The mixture A₃B₂C in a two-dimensional trap, with Gaussian forces

Three bosons A of mass 4, two bosons B of mass 2 and one particle C of mass 3 move in ℝ², each with p²/2m + ½mx² (ħ = ω = 1). A pair at distance r has V = −exp(−r²/2.25) for AA, V = −2 exp(−r²/2.25) for AB, V = −2 exp(−r²/2.25) for AC, V = 0 for BB and V = −0.5 exp(−r²/2.25) for BC. E is the ground-state energy.

Bounds, including those on the pairs' levels, are rounded outwards (lower ones down, upper ones up). The gap and percentages come from the printed numbers.

The total mass is 12 + 4 + 3 = 19. Post's identity makes H − 1 a sum of pair terms ½wp² + ½kr² + V, with k = mm′/19 and w = (m + m′)²/(19mm′). Bazley's projection certifies their levels.
pair | number | k | w | √(wk) | first order | level ≥
AA | 3 | 16/19 | 4/19 | 0.4211 | 0.4211 − 0.8182 | −0.4187
AB | 6 | 8/19 | 9/38 | 0.3158 | 0.3158 − 1.5000 | −1.3202
AC | 3 | 12/19 | 49/228 | 0.3684 | 0.3684 − 1.5882 | −1.3147
BB | 1 | 4/19 | 4/19 | 0.2105 | 0.2105 + 0 | 0.2105
BC | 2 | 6/19 | 25/114 | 0.2632 | 0.2632 − 0.3649 | −0.1176
So E ≥ 1 − 3 × 0.4187 − 6 × 1.3202 − 3 × 1.3147 + 0.2105 − 2 × 0.1176 = −12.1461.

The internal kinetic energy of A₃ and B₂ can be reshared, since any normalized mix of pᵢ − P/N, pⱼ − P′/N′ and two species' relative momentum is conjugate to r, with P and P′ their total momenta. A share s from N bosons of total mass M gives like pairs w = 4s/M, and n unlike pairs √w = Σ√(s(N − 1)²/Mn) + √((M + M′)²/19MM′n). A gives 0.462 (was 12/19) to AA, 0.339 (was 4/19) to AB and 0.199 (was 3/19) to AC; B gives 0.831 (was 12/19) to AB, 0.07 (was 4/19) to BB and 0.099 (was 3/19) to BC (0.53 s to optimize).
pair | w, rounded down | √(wk) | first order | level ≥
AA | 0.462 × 1/3 ≥ 0.15400 | 0.3601 | 0.3601 − 0.8403 | −0.5003
AB | [√(0.339 × 1/18) + √(0.831 × 1/24) + √(8/171)]² ≥ 0.29117 | 0.3501 | 0.3501 − 1.4603 | −1.2511
AC | [√(0.199 × 1/9) + √(25/228)]² ≥ 0.23023 | 0.3813 | 0.3813 − 1.5769 | −1.2919
BB | 0.07 × 1 ≥ 0.070000 | 0.121395 | 0.1214 + 0 | 0.1213
BC | [√(0.099 × 1/8) + √(49/456)]² ≥ 0.19276 | 0.2467 | 0.2467 − 0.3711 | −0.1401
Now E ≥ 1 − 3 × 0.5003 − 6 × 1.2511 − 3 × 1.2919 + 0.1213 − 2 × 0.1401 = −12.0421.

From above take exp(−½Σar²), with a = 1.2 for AA, 0.84 for AB, 1.1 for AC, 0.25 for BB and 0.45 for BC. A pair has ⟨r²⟩ = R and ⟨exp(−r²/2.25)⟩ = (1 + R/2.25)^(−1), where R is its resistance in a network of conductances a. Modes within A have stiffness 3 × 1.2 + 2 × 0.84 + 1 × 1.1 = 6.38 and within B have stiffness 3 × 0.84 + 2 × 0.25 + 1 × 0.45 = 3.47. Energies are rounded up.
pair | R | (1/2)a(1/m + 1/m′) | (1/2)kR | ⟨V⟩ | all such pairs
AA | 2/6.38 ≈ 0.31348 | 0.30000 | 0.13200 | −0.87771 | −1.33713
AB | (2/3)/6.38 + (1/2)/3.47 + 1/5.747143 ≈ 0.42258 | 0.31500 | 0.08897 | −1.68376 | −7.67874
AC | (2/3)/6.38 + 1/4.0636 ≈ 0.35058 | 0.32084 | 0.11071 | −1.73038 | −3.89649
BB | 2/3.47 ≈ 0.5764 | 0.12500 | 0.06068 | 0 | 0.18568
BC | (1/2)/3.47 + 1/2.894 ≈ 0.4896 | 0.18750 | 0.07731 | −0.41064 | −0.29166
With the centre of mass, E ≤ −12.0183.

So −12.0421 ≤ E ≤ −12.0183. The gap 0.0238 is 0.13% of the trial state's Σ|⟨V⟩| = 18.7, and resharing closed 81% of Post's. Gaussians of the unrounded widths overshoot the reshared levels by totals of 0.0007 for AA, 0.0049 for AB, 0.0018 for AC, 0.0001 for BB and 0.0072 for BC, leaving 0.0091 for the trial state's extra kinetic energy and rounding.

Changing only AB gives:
V for AB | A's share to AB | Post | reshared | upper
2 exp(−r²/2.25) | 0.059 | 4.147 | 4.275 | 5.772
−exp(−r²/2.25) | 0.24 | −7.086 | −7.051 | −7.037
−4 exp(−r²/2.25) | 0.486 | −22.685 | −22.372 | −22.315